Raising a lower bound with dressed operators: the valence electrons of alane

Alane (AlH₃, SMILES [AlH3]). Bond lengths in Å: Al–H2, Al–H3, Al–H4 1.55. We keep 6 electrons in 7 localized RHF/6-31G orbitals, and freeze the other 10. Filled in the mean field: 1 = σ(Al–H2), 2 = σ(Al–H3), 3 = σ(Al–H4). Empty: 4 = p(Al), 5 = σ*(Al–H2), 6 = σ*(Al–H3), 7 = σ*(Al–H4).

Let a_p and b_p remove an up and a down electron from orbital p, and E_pq = a_p†a_q + b_p†b_q. Then H = Σ h_pq E_pq + ½ Σ (pq|rs) (E_pq E_rs − δ_qr E_ps) is defined by these rounded integrals, with h_pq = h_qp and (pq|rs) = (qp|rs) = (rs|pq). Any others are set to zero. That can drop small repulsion integrals, apart from their mean field, which we add to h. With that and the rounding, this H is only a model of the active space. Energies are in millihartree.
h11 = −1953, h22 = −1953, h33 = −1953, h44 = −1552, h55 = −1396, h66 = −1396, h77 = −1396, h12 = −51, h13 = −51, h15 = −17, h16 = −21, h17 = −21, h23 = −51, h25 = −21, h26 = −17, h27 = −21, h35 = −21, h36 = −21, h37 = −17, h56 = −51, h57 = −51, h67 = −51
(11|11) = 538, (11|22) = 233, (11|33) = 233, (11|44) = 277, (11|55) = 458, (11|66) = 256, (11|77) = 256, (22|22) = 538, (22|33) = 233, (22|44) = 277, (22|55) = 256, (22|66) = 458, (22|77) = 256, (33|33) = 538, (33|44) = 277, (33|55) = 256, (33|66) = 256, (33|77) = 458, (44|44) = 312, (44|55) = 278, (44|66) = 278, (44|77) = 278, (55|55) = 428, (55|66) = 268, (55|77) = 268, (66|66) = 428, (66|77) = 267, (77|77) = 428
(14|14) = 20, (15|15) = 115, (16|16) = 15, (17|17) = 15, (24|24) = 20, (25|25) = 15, (26|26) = 115, (27|27) = 15, (34|34) = 20, (35|35) = 15, (36|36) = 15, (37|37) = 115, (45|45) = 22, (46|46) = 22, (47|47) = 22, (56|56) = 19, (57|57) = 19, (67|67) = 19
(11|15) = −112, (11|16) = −9, (11|17) = −9, (11|25) = 32, (11|26) = 32, (11|27) = −12, (11|35) = 32, (11|36) = −12, (11|37) = 32, (11|56) = 25, (11|57) = 25, (11|67) = −29, (22|15) = 32, (22|16) = 32, (22|17) = −12, (22|25) = −9, (22|26) = −112, (22|27) = −9, (22|35) = −12, (22|36) = 32, (22|37) = 32, (22|56) = 25, (22|57) = −29, (22|67) = 25, (33|15) = 32, (33|16) = −12, (33|17) = 32, (33|25) = −12, (33|26) = 32, (33|27) = 32, (33|35) = −9, (33|36) = −9, (33|37) = −112, (33|56) = −29, (33|57) = 25, (33|67) = 25, (44|12) = 8, (44|13) = 8, (44|15) = 27, (44|16) = 8, (44|17) = 8, (44|23) = 8, (44|25) = 8, (44|26) = 27, (44|27) = 8, (44|35) = 8, (44|36) = 8, (44|37) = 27, (55|15) = −93, (55|25) = 22, (55|26) = 27, (55|35) = 22, (55|37) = 27, (55|56) = 17, (55|57) = 17, (55|67) = −14, (66|15) = 27, (66|16) = 22, (66|26) = −93, (66|36) = 22, (66|37) = 27, (66|56) = 17, (66|57) = −14, (66|67) = 17, (77|15) = 27, (77|17) = 22, (77|26) = 27, (77|27) = 22, (77|37) = −93, (77|56) = −14, (77|57) = 17, (77|67) = 17
(12|15) = 9, (12|26) = 9, (13|15) = 9, (13|37) = 9, (14|24) = 10, (14|34) = 10, (14|45) = 19, (14|46) = 10, (14|47) = 10, (15|16) = 12, (15|17) = 12, (16|17) = −10, (16|56) = 12, (16|57) = −11, (17|56) = −11, (17|57) = 12, (23|26) = 9, (23|37) = 9, (24|34) = 10, (24|45) = 10, (24|46) = 19, (24|47) = 10, (25|26) = 12, (25|27) = −10, (25|56) = 12, (25|67) = −11, (26|27) = 12, (27|56) = −11, (27|67) = 12, (34|45) = 10, (34|46) = 10, (34|47) = 19, (35|36) = −10, (35|37) = 12, (35|57) = 12, (35|67) = −11, (36|37) = 12, (36|57) = −11, (36|67) = 12, (45|46) = 10, (45|47) = 10, (46|47) = 10

E₀ is the lowest energy of this finite-basis H for 6 electrons with total spin 0. ⟨H⟩ is linear in the moments γ_pq = ⟨E_pq⟩ and Γ(pq|rs) = ⟨E_pq E_rs⟩ − δ_qr γ_ps, the spin-free one- and two-electron reduced density matrices (RDMs). As H is real, we can take the state to be real, with γ_pq = γ_qp and Γ(pq|rs) = Γ(rs|pq) = Γ(qp|sr). Minimizing ⟨H⟩ over all values of the moments that meet a chosen set of necessary conditions is a semidefinite program, and gives a lower bound (the variational 2-RDM method, or bootstrap).

Our operators are the excitations E_pq, the triplet excitations M_pq = √6 b_p†a_q, the singlet pairs S_pq = b_q a_p + b_p a_q, the triplet pairs T_pq = √6 a_q a_p, the hole pairs S† and T†, and c_p = √2 a_p and c†. The square roots only clear fractions. Averaging a state over all directions of its spin leaves γ and Γ unchanged, so we always do so, for trial states too. Then γ and Γ determine the averages of our operators' products. Normal ordering gives
⟨E_pq†E_rs⟩ = δ_pr γ_qs + Γ(qp|rs)
⟨M_pq†M_rs⟩ = 3δ_pr γ_qs − Γ(qp|rs) − 2Γ(qs|rp)
⟨S_pq†S_rs⟩ = Γ(pr|qs) + Γ(ps|qr)
For holes, add 2δ_pq w_rs + 2δ_rs w_pq − δ_ps w_rq − δ_rq w_ps to each Γ(pq|rs), where w = δ − γ.

The N-representability conditions that we impose are:
- Sum rules, two for the number of electrons and one for the total spin: Σ γ_pp = 6, Σ_r Γ(pq|rr) = 5γ_pq and Σ_r Γ(pr|rq) = −γ_pq.
- Box bounds: 0 ≤ γ_pp ≤ 2, 0 ≤ Γ(pp|qq) ≤ 4, and any other γ is within ±1 and Γ within ±2.
- ⟨A†A⟩ ≥ 0 for each single operator A above.
- The square O†O has ⟨O†O⟩ ≥ 0 for every real combination O of the operators in a chosen basis, so that their moment matrix ⟨A†B⟩ is positive semidefinite. It has a block for each type of operator, and the constant 1 counts as type E. Complete blocks give the P (S, T), Q (S†, T†) and G (E, M) conditions.

This H is small enough to diagonalize, so we do that first. To make a trial state, we take the main kets of the exact lowest state, and optimize and round their amplitudes. This trial state, which we don't normalize, gives an upper bound. In its kets, pq creates the singlet pair a_p†b_q† + a_q†b_p†, and pp creates a_p†b_p†.
ψ = 200|11 22 33⟩ − 20|11 22 77⟩ − 20|11 33 66⟩ − 20|22 33 55⟩ − 3|11 22 44⟩ + 3|11 23 44⟩ − 3|11 33 44⟩ + 3|12 33 44⟩ + 3|13 22 44⟩ − 3|22 33 44⟩ − 2|11 22 55⟩ − 2|11 22 57⟩ − 2|11 22 66⟩ − 2|11 22 67⟩ − 2|11 33 55⟩ − 2|11 33 56⟩ − 2|11 33 67⟩ − 2|11 33 77⟩ + 2|11 66 77⟩ − 2|22 33 56⟩ − 2|22 33 57⟩ − 2|22 33 66⟩ − 2|22 33 77⟩ + 2|22 55 77⟩ + 2|33 55 66⟩ + |11 22 56⟩ + |11 33 57⟩ + |22 33 67⟩
Its energy is U ≈ −7347.491, and its correlation energy, counted from its first ket, is 39. The orbitals hold 1.98, 1.98, 1.98, 0.00, 0.02, 0.02 and 0.02 electrons. By the gap we mean U minus the lower bound, and by a gain or loss a rise or fall of the lower bound. We also solve with complete blocks beforehand, and use that bound and E₀ to judge our progress and decide when to stop.

We start with these operators in the basis:
Complete blocks: T, T†
The bound is then −18817.

The solver's cost grows with the size of the moment matrix, so here we add dressed operators: fixed combinations of up to 6 terms, each of which takes only one row. To find candidates, we take the matrix that each block would have if it were complete, as 1 − θ times its value at the minimizer plus θ times its value in ψ. We search it for small submatrices with a negative eigenvalue, and round the lowest eigenvectors of the most promising. There are three ways to use each: imposing only its own square, adding it to the basis as one operator, so that it can mix with the others in its block, and adding each of its terms separately. Each way includes the one before. At each step we try each candidate as one operator, and keep the one that gains most. Afterwards we compare the three ways for the winner and a random sample of the others. Choices are made before rounding, and ties or very near ties are broken arbitrarily. Gains, losses and computed bounds follow from the rounded gaps, so a very small gain or loss shows as zero. Moments, matrix entries, weights and other diagnostics are each rounded from unrounded values, so they can disagree in the last digits, or show as zero when small. Numbers are computed in floating point unless they are called proved. Proved bounds are rounded outwards, and the windows between them come from the printed numbers. By the minimizer we mean the optimal moments, taken near their analytic centre if they aren't unique.

The dual solution is a certificate: it writes ⟨H⟩ as the bound plus nonnegative terms, such as weighted squares. A term's slack is its value in ψ, so the slacks add up to the gap and show where the bound, or ψ, falls short. In a tight certificate, an operator's square can therefore have a large weight only if the operator nearly annihilates ψ. A certificate's split into squares isn't unique, so squares that we quote in different places can come from different splits.

Step 1. The gap is 11470. We try 18 candidates, and show 5.
The off-diagonal moments that lower the minimizer's energy most, relative to ψ, are Γ(11|15) = 2 (0.00 in ψ; coefficient −224 in ⟨H⟩, counting every term with this moment), Γ(22|26) = 2 (0.00 in ψ; coefficient −224 in ⟨H⟩), Γ(33|37) = 2 (0.00 in ψ; coefficient −224 in ⟨H⟩) and Γ(15|55) = 2 (0.00 in ψ; coefficient −186 in ⟨H⟩).
The minimizer has Γ(56|56) = −2 (0.00 in ψ; coefficient 19 in ⟨H⟩), Γ(57|57) = −2 (0.00 in ψ; coefficient 19 in ⟨H⟩), Γ(67|67) = −2 (0.00 in ψ; coefficient 19 in ⟨H⟩), Γ(44|44) = 0, Γ(45|45) = −2, Γ(46|46) = −2, Γ(47|47) = −2, Γ(55|55) = 0, Γ(66|66) = 0 and Γ(77|77) = 0. For O = S44 + S55 + S66 + S77,
⟨O†O⟩ = 2Γ(44|44) + 2Γ(55|55) + 2Γ(66|66) + 2Γ(77|77) + 4Γ(45|45) + 4Γ(46|46) + 4Γ(47|47) + 4Γ(56|56) + 4Γ(57|57) + 4Γ(67|67) = 0.00 (diagonal) − 48.00 (cross terms) = −48.00, against 0.2 in ψ.
θ | O | ⟨O†O⟩ | in ψ | gain from its square | as one operator | as separate terms
0.7 | E16 − E17 + E65 − E75 + 0.8 E22 − 0.8 E33 | −49 | 0.1 | 745 | 745 | 1286
0.7 | M16 + M17 − M44 | −36 | <0.1 | 215 | 215 | 365
0 | S44 + S55 + S66 + S77 | −48 | 0.2 | 228 | 228 | 246
0 | S22† − S26† − 0.9 S27† | −25 | 0.1 | 266 | 266 | 782
0.7 | S22† − 0.8 S26† − 0.7 S27† + 0.6 S16† + 0.6 S56† + 0.5 S66† | −46 | 1.3 | 285 | 285 | 1602
We keep E16 − E17 + E65 − E75 + 0.8 E22 − 0.8 E33. To see why E33 and E22 go together, note that E33|11 22 33⟩ = E22|11 22 33⟩. So this ket of ψ is annihilated by E33 − E22. Its square averages to 0.086 in ψ, against 4.0 for E33 alone.

Step 2. The gap is 10725. We try 19 candidates, and show 6.
Slack in each block or other part of the certificate, leaving out any that rounds to zero: box bounds 10373, single operators 12, E 3, T 310, T† 27.
Terms with most slack, taking at most one from each block: 288(2 − Γ(11|15)) has 576; 288(2 − Γ(22|26)) has 576.
The minimizer has Γ(14|42) = −2 (0.00 in ψ; coefficient 20 in ⟨H⟩) and Γ(14|43) = −2 (0.00 in ψ; coefficient 20 in ⟨H⟩). For A = E14, B = E24, C = E34 and D = E54,
⟨A†A⟩ = γ44 + Γ(14|41) = 0
⟨A†B⟩ = Γ(14|42) = −2, ⟨B†B⟩ = γ44 + Γ(24|42) = 0
⟨A†C⟩ = Γ(14|43) = −2, ⟨B†C⟩ = Γ(24|43) = −2, ⟨C†C⟩ = γ44 + Γ(34|43) = 0
⟨A†D⟩ = Γ(14|45) = −2, ⟨B†D⟩ = Γ(24|45) = −2, ⟨C†D⟩ = Γ(34|45) = −2, ⟨D†D⟩ = γ44 + Γ(45|54) = 0
So O = A + B + C + D has ⟨O†O⟩ = −24, against less than 0.1 in ψ.
θ | O | ⟨O†O⟩ | in ψ | gain from its square | as one operator | as separate terms
0 | E14 + E24 + E34 + E54 | −24 | <0.1 | 412 | 412 | 416
0 | M17 + 0.8 M11 − 0.8 M44 − 0.8 M57 + 0.8 M61 − 0.8 M65 | −102 | 3.8 | 371 | 371 | 656
0 | M17 − M44 − M57 + 0.8 M61 | −61 | 3.8 | 149 | 149 | 245
0 | M46 + M47 − M54 − M64 − M74 | −119 | 0.2 | 167 | 167 | 269
0.7 | S11† − 0.9 S15† + 0.7 S35† + 0.7 S57† + 0.6 S55† − 0.6 S67† | −60 | 2.6 | 414 | 414 | 1813
0 | S37† − 0.9 S33† − 0.7 S77† | −20 | 1.5 | 972 | 972 | 1272
We keep S37† − 0.9 S33† − 0.7 S77†. Since S33† puts an electron into the nearly full σ(Al–H4), it nearly annihilates ψ, and its square averages to only 0.043 there.

Step 3. The gap is 9753. We try 20 candidates, and show 5.
The minimizer has Γ(11|15) = 2 (0.00 in ψ; coefficient −224 in ⟨H⟩) and Γ(15|55) = 2 (0.00 in ψ; coefficient −186 in ⟨H⟩). For A = S15†, B = S11† and C = S55†,
⟨A†A⟩ = 2 − γ11 − γ55 + Γ(11|55) + Γ(15|51) = 0.00
⟨A†B⟩ = −2γ15 + 2Γ(11|15) = 5.40, ⟨B†B⟩ = 4 − 4γ11 + 2Γ(11|11) = 0
⟨A†C⟩ = −2γ15 + 2Γ(15|55) = 5.40, ⟨B†C⟩ = 2Γ(15|15) = −4, ⟨C†C⟩ = 4 − 4γ55 + 2Γ(55|55) = 2.86
So O = A − 0.9B − 0.8C has ⟨O†O⟩ = −22, against 2.0 in ψ.
θ | O | ⟨O†O⟩ | in ψ | gain from its square | as one operator | as separate terms
0 | E14 + E24 + E34 + E47 + E74 + 0.9 E41 | −57 | 1.5 | 450 | 450 | 672
0.7 | E25 − E27 − E67 − E76 + 0.8 E11 − 0.8 E33 | −49 | 0.1 | 558 | 558 | 970
0.7 | S15 − S55 − S57 − S77 | −48 | 0.1 | 204 | 204 | 729
0 | S15† − 0.9 S11† − 0.8 S55† | −22 | 2.0 | 947 | 947 | 1320
0 | S15† − 0.9 S11† − 0.8 S55† − 0.8 S57† | −39 | 3.2 | 338 | 338 | 1506
We keep S15† − 0.9 S11† − 0.8 S55†. Since S11† puts an electron into the nearly full σ(Al–H2), it nearly annihilates ψ, and its square averages to only 0.043 there.

Step 4. The gap is 8806. We try 20 candidates, and show 6.
The minimizer has Γ(22|26) = 2 (0.00 in ψ; coefficient −224 in ⟨H⟩) and Γ(26|66) = 2 (0.00 in ψ; coefficient −186 in ⟨H⟩). For A = S26†, B = S22† and C = S66†,
⟨A†A⟩ = 2 − γ22 − γ66 + Γ(22|66) + Γ(26|62) = 0.00
⟨A†B⟩ = −2γ26 + 2Γ(22|26) = 5.21, ⟨B†B⟩ = 4 − 4γ22 + 2Γ(22|22) = 0
⟨A†C⟩ = −2γ26 + 2Γ(26|66) = 5.21, ⟨B†C⟩ = 2Γ(26|26) = −4, ⟨C†C⟩ = 4 − 4γ66 + 2Γ(66|66) = 3.18
So O = A − 0.9B − 0.7C has ⟨O†O⟩ = −20, against 1.5 in ψ.
θ | O | ⟨O†O⟩ | in ψ | gain from its square | as one operator | as separate terms
0 | E14 + E24 + E34 + E47 + E54 + 0.9 E42 | −56 | 1.5 | 598 | 598 | 813
0.7 | E25 − E27 + E56 − E76 + 0.8 E11 − 0.8 E33 | −49 | 0.1 | 734 | 734 | 1255
0.7 | S44 + S55 + 0.9 S66 + 0.9 S77 + 0.7 S56 + 0.7 S57 | −76 | 0.2 | 326 | 326 | 433
0.7 | S22† − S26† − 0.9 S27† | −25 | 0.1 | 241 | 241 | 820
0 | S22† − 0.9 S26† + 0.8 S56† − 0.7 S27† + 0.7 S66† + 0.6 S16† | −60 | 2.6 | 298 | 298 | 1941
0 | S26† − 0.9 S22† − 0.7 S66† | −20 | 1.5 | 981 | 981 | 1395
We keep S26† − 0.9 S22† − 0.7 S66†.

Step 5. The gap is 7825. We try 18 candidates, and show 6.
Slack by part: box bounds 7257, single operators 1, E 3, S† 413, T 135, T† 16.
Terms with most slack: 123(2 − Γ(15|15)) has 269; 96(2 − Γ(26|26)) has 212; 96(2 − Γ(37|37)) has 212.
The minimizer has Γ(57|57) = −2 (0.00 in ψ; coefficient 19 in ⟨H⟩) and Γ(45|45) = −2 (0.00 in ψ; coefficient 22 in ⟨H⟩). For A = S44, B = S55, C = S57 and D = S77,
⟨A†A⟩ = 2Γ(44|44) = 0.00
⟨A†B⟩ = 2Γ(45|45) = −4, ⟨B†B⟩ = 2Γ(55|55) = 0.21
⟨A†C⟩ = 2Γ(45|47) = −4, ⟨B†C⟩ = 2Γ(55|57) = −4, ⟨C†C⟩ = Γ(55|77) + Γ(57|75) = 0.04
⟨A†D⟩ = 2Γ(47|47) = −4, ⟨B†D⟩ = 2Γ(57|57) = −4, ⟨C†D⟩ = 2Γ(57|77) = −4, ⟨D†D⟩ = 2Γ(77|77) = 0.16
So O = A + B + C + D has ⟨O†O⟩ = −48, against 0.2 in ψ.
θ | O | ⟨O†O⟩ | in ψ | gain from its square | as one operator | as separate terms
0.7 | E25 − E27 + E56 − E76 + 0.8 E11 − 0.8 E33 | −49 | 0.1 | 749 | 749 | 1284
0 | M15 − M16 − M17 + 0.9 M51 − 0.8 M12 − 0.8 M13 | −132 | 5.8 | 504 | 504 | 1084
0 | S44 + S55 + S57 + S77 | −48 | 0.2 | 190 | 190 | 212
0 | S14 + S24 + S34 + S45 | −48 | 0 | 388 | 388 | 404
0 | S11† + S57† − S67† − 0.8 S15† − 0.8 S22† + 0.8 S35† | −76 | 3.8 | 286 | 286 | 1092
0 | S11† + S35† + 0.9 S57† − 0.9 S67† | −40 | 3.1 | 176 | 194 | 479
We keep E25 − E27 + E56 − E76 + 0.8 E11 − 0.8 E33. Note that E33|11 22 33⟩ = E11|11 22 33⟩. So this ket of ψ is annihilated by E33 − E11. Its square averages to 0.086 in ψ, against 4.0 for E33 alone.

Step 6. The gap is 7076. We try 16 candidates, and show 5.
Off the diagonal, the energy is lowered most by Γ(11|15) = 2 (0.00 in ψ; coefficient −224 in ⟨H⟩), Γ(26|66) = 2 (0.00 in ψ; coefficient −186 in ⟨H⟩), Γ(37|77) = 2 (0.00 in ψ; coefficient −186 in ⟨H⟩) and Γ(22|26) = 1.18 (0.00 in ψ; coefficient −224 in ⟨H⟩).
The minimizer has Γ(11|16) = 2 (0.00 in ψ; coefficient −18 in ⟨H⟩) and Γ(12|62) = −2 (0.00 in ψ; coefficient 18 in ⟨H⟩). For A = S11†, B = S16†, C = S22† and D = S57†,
⟨A†A⟩ = 4 − 4γ11 + 2Γ(11|11) = 0.17
⟨A†B⟩ = −2γ16 + 2Γ(11|16) = 4.06, ⟨B†B⟩ = 2 − γ11 − γ66 + Γ(11|66) + Γ(16|61) = 0.12
⟨A†C⟩ = 2Γ(12|12) = 3.78, ⟨B†C⟩ = 2Γ(12|62) = −4, ⟨C†C⟩ = 4 − 4γ22 + 2Γ(22|22) = 0.22
⟨A†D⟩ = 2Γ(15|17) = −4, ⟨B†D⟩ = Γ(15|67) + Γ(17|65) = 4, ⟨C†D⟩ = 2Γ(25|27) = 4, ⟨D†D⟩ = 2 − γ55 − γ77 + Γ(55|77) + Γ(57|75) = 1.79
So O = A − B − C + 0.9D has ⟨O†O⟩ = −43, against 1.6 in ψ.
θ | O | ⟨O†O⟩ | in ψ | gain from its square | as one operator | as separate terms
0 | E26 + E27 + E44 − E57 | −24 | 0.1 | 195 | 195 | 416
0 | S26 − S66 − S67 − S77 | −48 | 0.1 | 157 | 157 | 293
0 | S15 − S26 − S57 + S67 − 0.8 S11 | −70 | 2.4 | 429 | 429 | 797
0 | S11† − S16† − S22† + 0.9 S57† | −43 | 1.6 | 196 | 238 | 472
0.7 | S11† − S15† − 0.9 S22† + 0.9 S26† + 0.8 S57† − 0.8 S67† | −87 | 2.4 | 570 | 572 | 1555
We keep S11† − S15† − 0.9 S22† + 0.9 S26† + 0.8 S57† − 0.8 S67†.

Step 7. The gap is 6504. We try 18 candidates, and show 5.
The minimizer has Γ(11|16) = 2 (0.00 in ψ; coefficient −18 in ⟨H⟩) and Γ(11|17) = 2 (0.00 in ψ; coefficient −18 in ⟨H⟩). For A = M11, B = M16 and C = M17,
⟨A†A⟩ = 3γ11 − 3Γ(11|11) = 0
⟨A†B⟩ = 3γ16 − 3Γ(11|16) = −6.18, ⟨B†B⟩ = 3γ66 − 2Γ(11|66) − Γ(16|61) = 0.08
⟨A†C⟩ = 3γ17 − 3Γ(11|17) = −6.05, ⟨B†C⟩ = 3γ67 − 2Γ(11|67) − Γ(16|71) = −5.99, ⟨C†C⟩ = 3γ77 − 2Γ(11|77) − Γ(17|71) = 0
So O = A + B + C has ⟨O†O⟩ = −36, against less than 0.1 in ψ.
θ | O | ⟨O†O⟩ | in ψ | gain from its square | as one operator | as separate terms
0.7 | E44 − E65 + 0.9 E16 + 0.9 E27 − 0.8 E57 − 0.8 E76 | −43 | 0.1 | 159 | 176 | 515
0 | E14 + E24 + E34 + E46 + E74 | −40 | <0.1 | 335 | 335 | 501
0 | M11 + M16 + M17 | −36 | <0.1 | 104 | 104 | 180
0.7 | M44 − 0.9 M25 − 0.8 M21 − 0.8 M27 − 0.7 M16 − 0.6 M23 | −89 | 0.1 | 106 | 106 | 332
0 | S27† + 0.9 S26† + 0.9 S33† − 0.9 S56† | −36 | 1.6 | 144 | 251 | 713
We keep E14 + E24 + E34 + E46 + E74.

Step 8. The gap is 6169. We try 19 candidates, and show 5.
The minimizer has Γ(35|63) = 2 (0.00 in ψ; coefficient −20 in ⟨H⟩) and Γ(57|57) = −2 (0.00 in ψ; coefficient 19 in ⟨H⟩). For A = E35, B = E36, C = E57 and D = E75,
⟨A†A⟩ = γ55 + Γ(35|53) = 0.00
⟨A†B⟩ = γ56 + Γ(35|63) = 1.98, ⟨B†B⟩ = γ66 + Γ(36|63) = 0
⟨A†C⟩ = Γ(35|75) = −2, ⟨B†C⟩ = Γ(36|75) = 2, ⟨C†C⟩ = γ77 + Γ(57|75) = 0.12
⟨A†D⟩ = Γ(35|57) = −2, ⟨B†D⟩ = Γ(36|57) = 2, ⟨C†D⟩ = Γ(57|57) = −2, ⟨D†D⟩ = γ55 + Γ(57|75) = 0.12
So O = A − B + C + D has ⟨O†O⟩ = −24, against 0.1 in ψ.
θ | O | ⟨O†O⟩ | in ψ | gain from its square | as one operator | as separate terms
0.7 | E35 − E36 + E57 − E67 + 0.8 E11 − 0.8 E22 | −49 | 0.1 | 574 | 583 | 1016
0 | E35 − E36 + E57 + E75 | −24 | 0.1 | 195 | 195 | 336
0 | M37 − M55 + 0.9 M56 + 0.9 M65 + 0.8 M73 | −91 | 4.9 | 87 | 87 | 250
0 | S33† + S57† + 0.9 S15† + 0.9 S17† + 0.9 S44† − 0.7 S36† | −77 | 5.1 | 211 | 211 | 978
0.7 | S17† + 0.9 S15† + 0.9 S33† − 0.7 S56† | −33 | 1.0 | 135 | 238 | 751
We keep E35 − E36 + E57 − E67 + 0.8 E11 − 0.8 E22. Note that E22|11 22 33⟩ = E11|11 22 33⟩. So this ket of ψ is annihilated by E22 − E11. Its square averages to 0.086 in ψ, against 4.0 for E22 alone.

Step 9. The gap is 5586. We try 17 candidates, and show 4.
The minimizer has Γ(26|66) = 2 (0.00 in ψ; coefficient −186 in ⟨H⟩), Γ(22|66) = 0, Γ(26|62) = 0 and Γ(66|66) = 0. For O = S26 − S66,
⟨O†O⟩ = [Γ(22|66) + Γ(26|62)] + 2Γ(66|66) − 4Γ(26|66) = 0.00 + 0.00 − 8.00 = −8.00, against 0.04 in ψ.
θ | O | ⟨O†O⟩ | in ψ | gain from its square | as one operator | as separate terms
0.7 | E17 + E25 − E35 + E36 | −24 | <0.1 | 79 | 171 | 294
0 | S26 − S66 | −8.0 | 0.04 | 131 | 131 | 131
0 | S22† + 0.9 S11† − 0.9 S15† − 0.9 S33† + 0.9 S37† + 0.9 S56† | −90 | 1.5 | 345 | 352 | 1210
0.7 | S15† − S22† + S27† + S33† | −47 | 0.1 | 75 | 89 | 570
We keep S22† + 0.9 S11† − 0.9 S15† − 0.9 S33† + 0.9 S37† + 0.9 S56†.

Step 10. The gap is 5234. We try 17 candidates, and show 5.
Terms with most slack: 78(2 − Γ(15|15)) has 172; 76(2 − Γ(37|37)) has 168; 72(2 − Γ(26|26)) has 159.
Off the diagonal, the energy is lowered most by Γ(15|55) = 2 (0.00 in ψ; coefficient −186 in ⟨H⟩), Γ(26|66) = 2 (0.00 in ψ; coefficient −186 in ⟨H⟩), Γ(37|77) = 2 (0.00 in ψ; coefficient −186 in ⟨H⟩) and Γ(11|15) = 1.34 (0.00 in ψ; coefficient −224 in ⟨H⟩).
θ | O | ⟨O†O⟩ | in ψ | gain from its square | as one operator | as separate terms
0 | E14 + E24 + E34 + E45 + E54 | −40 | <0.1 | 342 | 342 | 432
0 | E35 + E36 − E56 − E65 + 0.9 E44 + 0.8 E73 | −51 | 1.3 | 161 | 173 | 728
0.7 | E35 + E36 − E56 − E65 + 0.9 E44 + 0.8 E37 | −51 | 0.1 | 125 | 125 | 682
0 | M25 − M27 + M35 − M36 − 0.8 M55 + 0.8 M66 | −148 | <0.1 | 188 | 188 | 380
0 | S26 − S66 | −8.0 | 0.04 | 141 | 141 | 141
We keep E14 + E24 + E34 + E45 + E54.

Step 11. The gap is 4892. We try 16 candidates, and show 5.
θ | O | ⟨O†O⟩ | in ψ | gain from its square | as one operator | as separate terms
0 | E15 + E16 + E17 − E67 − E76 + 0.8 E61 | −54 | 1.3 | 79 | 83 | 473
0 | E15 + E16 + E17 − E67 | −24 | 0.1 | 40 | 52 | 199
0 | S26 − S66 | −8.0 | 0.04 | 140 | 140 | 140
0.7 | S26 − S56 + S57 + 0.8 S17 − 0.8 S37 − 0.6 S11 | −81 | 1.4 | 193 | 193 | 388
0 | S11† − S17† − S26† − 0.9 S57† | −44 | 1.7 | 83 | 258 | 741
We keep S11† − S17† − S26† − 0.9 S57†.

Step 12. The gap is 4634. We try 19 candidates, and show 5.
Slack by part: box bounds 4131, single operators 1, E 7, S† 349, T 128, T† 18.
θ | O | ⟨O†O⟩ | in ψ | gain from its square | as one operator | as separate terms
0 | E25 + E44 − E57 − E75 + 0.9 E26 + 0.9 E52 | −53 | 1.6 | 79 | 80 | 351
0.7 | E17 − E35 − E67 − E75 + 0.9 E25 + 0.9 E65 | −53 | 0.1 | 207 | 280 | 543
0.7 | M31 + 0.9 M17 − 0.9 M37 + 0.9 M57 + 0.9 M66 + 0.8 M44 | −126 | 0.2 | 163 | 163 | 253
0 | S26† + S33† + S67† + 0.9 S27† − 0.9 S56† − 0.7 S37† | −85 | 3.5 | 169 | 262 | 1206
0.7 | S16† − 0.9 S11† + 0.9 S37† + 0.8 S56† + 0.7 S22† − 0.7 S67† | −74 | 2.4 | 165 | 214 | 1070
We keep E17 − E35 − E67 − E75 + 0.9 E25 + 0.9 E65.

With 12 dressed operators, the bound is −11701 and the gap is 4354. We stop here to keep the program small. The operators' squares alone would leave a gap of 5346, and their separate terms (35 operators) would leave 1616.
For comparison, a greedy search with up to 12 plain operators, which also adds many operators at once and prunes them, picks these, with the gap after each: S11†, S15†, S22†, S26†, S33†, S37†, S55†, S66† and S77† → 7151; S44† → 6709; S23† → 6367; S12† → 6013.

Completing every block, which gives all of P, Q and G, would leave a gap of 7.95. Adding the T1 and T2 conditions as well, ⟨O†O + OO†⟩ ≥ 0 for every cubic O, would leave 1.226.

The sum-of-squares certificate for the conditions that we chose, rounded to rational numbers and verified in exact arithmetic, proves E₀ ≥ −11702. These are some of its main squares:
weight | operator | slack
79 | T15 − 0.17 T25 − 0.16 T35 − 0.07 T16 + … | 1
76 | S37† − 0.9 S33† − 0.7 S77† + 0.12 S15† + … | 114
68 | S26† − 0.92 S22† − 0.72 S66† + 0.09 S15† + … | 106
62 | S15† − 0.9 S11† − 0.75 S55† − 0.05 S26† + … | 107
16 | T15† + 0.81 T17† + 0.49 T16† + 0.27 T25† + … | 5
10 | S11† − 0.88 S15† − 0.87 S22† − 0.74 S67† + … | 18

With the trial state, we have proved −11702 ≤ E₀ ≤ −7347, a window of 4355, or 112 times ψ's correlation energy. Our earlier diagonalization gave E₀ ≈ −7349, so the lower bound is off by 4353 and the upper by 2.